A Landau-level droplet of twelve bosons at L = 14 with Gaussian repulsion: bounds from smaller clusters

Twelve bosons in the plane are restricted to one Landau level, with orbitals of angular momentum 0, 1, 2, … and total angular momentum L = 14, which leaves 133 states. A pair of relative angular momentum m (even) has the energy V_m = (3/4)^m, as for a Gaussian potential in the lowest level. Bound the least interaction energy E.

After allowing for any numerical error, bounds are rounded outwards (lower ones down, upper ones up), the certificate's constant down, and the first term of each S(x) up. Gaps come from the printed numbers.

The energy is Σ V_m n_m, where n_m ≥ 0 is the mean number of pairs with that m, so conditions on the n_m bound it from below. The m of the 66 pairs sum to 12/2 times the part of L that isn't in the centre of mass, so Σ m n_m ≤ 12·14/2 = 84, a mean m ≤ 14/11. The optimum, on the convex hull of V_m, is n₀ = 24 and n₂ = 42, with V₀ = 1 and V₂ = 9/16, so E ≥ 24·1 + 42·(9/16) → 47.62.

The guiding-centre structure factor at wave number √x is a mean square. Averaged over directions, that says S(x) = 6 exp(x/2) + Σ n_m L_m(x) ≥ 0, with Laguerre's L_m. With the first term rounded up, that optimum has S(2) ≈ 16.31 + 24·1.000 + 42·(−1.000) ≈ −1.7. Imposing it at 19 points up to x = 5 gives 47.72, at n₀ ≈ 24.51, n₂ ≈ 40.99 and n₄ = 0.507 (rounded afterwards). The rounded certificate is V_m ≥ 0.9424 − 0.1613 m + 0.05742 L_m(2) for m = 0, 2, …, 14, so E ≥ 66·0.9424 − 0.1613·84 − 0.05742·16.31 ≥ 47.71. The unrounded certificate, which isn't printed, proves the stronger 47.72.

Clusters give another bound. Let e_k(M) be the least energy of k particles with angular momentum M. Any k of the twelve have the same energy per pair as the whole, and a mean internal M ≤ 14(k − 1)/11, so the lower convex hull of e_k over all M ≤ 14 bounds that energy. Only M near the mean are listed, but the hull also takes in the others, bounded by diagonalization or by the hull for k − 1.
k = 3, mean M ≤ 28/11: for M = 0 to 7, e₃ ≥ 3, 3, 2.3437, 2.0156, 1.9028, 1.6823, 1.3439, 1.3439. The one internal state at M = 2 has (3 V₀ + 3 V₂)/2. The one internal state at M = 3 has (3 V₀ + 9 V₂)/4. The hull rests on M = 2 and 3, so E ≥ (66/3)·[(5/11)·2.3437 + (6/11)·2.0156] ≥ 47.62.
k = 4, mean M ≤ 42/11: for M = 0 to 8, e₄ ≥ 6, 5.9999, 5.1249, 4.6874, 4.2499, 4.1953, 3.6659, 3.4028, 3.0797. The hull rests on M = 2 and 4, so E ≥ (66/6)·[(1/11)·5.1249 + (10/11)·4.2499] ≥ 47.62.
k = 5, mean M ≤ 56/11: for M = 1 to 10, e₅ ≥ 9.9999, 8.9062, 8.3593, 7.8124, 7.2656, 6.9985, 6.6182, 6.1297, 5.844, 5.4382. The hull rests on M = 5 and 8, so E ≥ (66/10)·[(32/33)·7.2656 + (1/33)·6.1297] ≥ 47.72.
k = 6, mean M ≤ 70/11: for M = 2 to 11, e₆ ≥ 13.6874, 13.0312, 12.3749, 11.7187, 11.0624, 10.8675, 10.2195, 9.7292, 9.275, 8.9368. The hull rests on M = 6 and 10, so E ≥ (66/15)·[(10/11)·11.0624 + (1/11)·9.275] ≥ 47.95.
k = 7, mean M ≤ 84/11: for M = 3 to 12, e₇ ≥ 18.7031, 17.9374, 17.1718, 16.4062, 15.6406, 15.3252, 14.7031, 14.0692, 13.6018, 13.0345. The hull rests on M = 7 and 10, so E ≥ (66/21)·[(26/33)·15.6406 + (7/33)·14.0692] ≥ 48.10.
k = 8, mean M ≤ 98/11: for M = 4 to 13, e₈ ≥ 24.4999, 23.6249, 22.7499, 21.8749, 20.9999, 20.7083, 19.9231, 19.2163, 18.6366, 18.0948. The hull rests on M = 8 and 14, so E ≥ (66/28)·[(28/33)·20.9999 + (5/33)·17.4247] ≥ 48.22.

From above, the best single configuration, in the orbitals 1¹¹ 3¹ (exponents are occupations), has n₀, n₂, …, n₁₄ ≈ 33.00, 27.50, 5.50, 0, 0, 0, 0, 0 and, from all its unrounded n_m, E ≤ 50.21. Diagonalization gives 29.46, 31.28, 5.06, 0.20, 0.001, 5×10⁻⁶, 2×10⁻⁸, 0.00 and E ≤ 48.70.
bound | largest matrix | E ≥ | gap/48.70 | time
pairs | 1 | 47.62 | 2.2% | –
pairs and S(x) | 1 | 47.72 | 2.0% | 2 ms
k = 3 | 8 | 47.62 | 2.2% | 10 ms
k = 4 | 15 | 47.62 | 2.2% | 10 ms
k = 5 | 70 | 47.72 | 2.0% | 20 ms
k = 6 | 58 | 47.95 | 1.5% | 20 ms
k = 7 | 82 | 48.10 | 1.2% | 20 ms
k = 8 | 116 | 48.22 | 0.99% | 20 ms

For L = 11 to 16, the best of these methods, rerun at each L, put E in [51.56, 51.57], [50.25, 50.26], [49.11, 49.89], [48.22, 48.70], [47.32, 47.59], [46.43, 46.77]. So it falls strictly on reaching L = 12, 13, 14, 15 and 16, where the lowest state can't be a centre-of-mass excitation.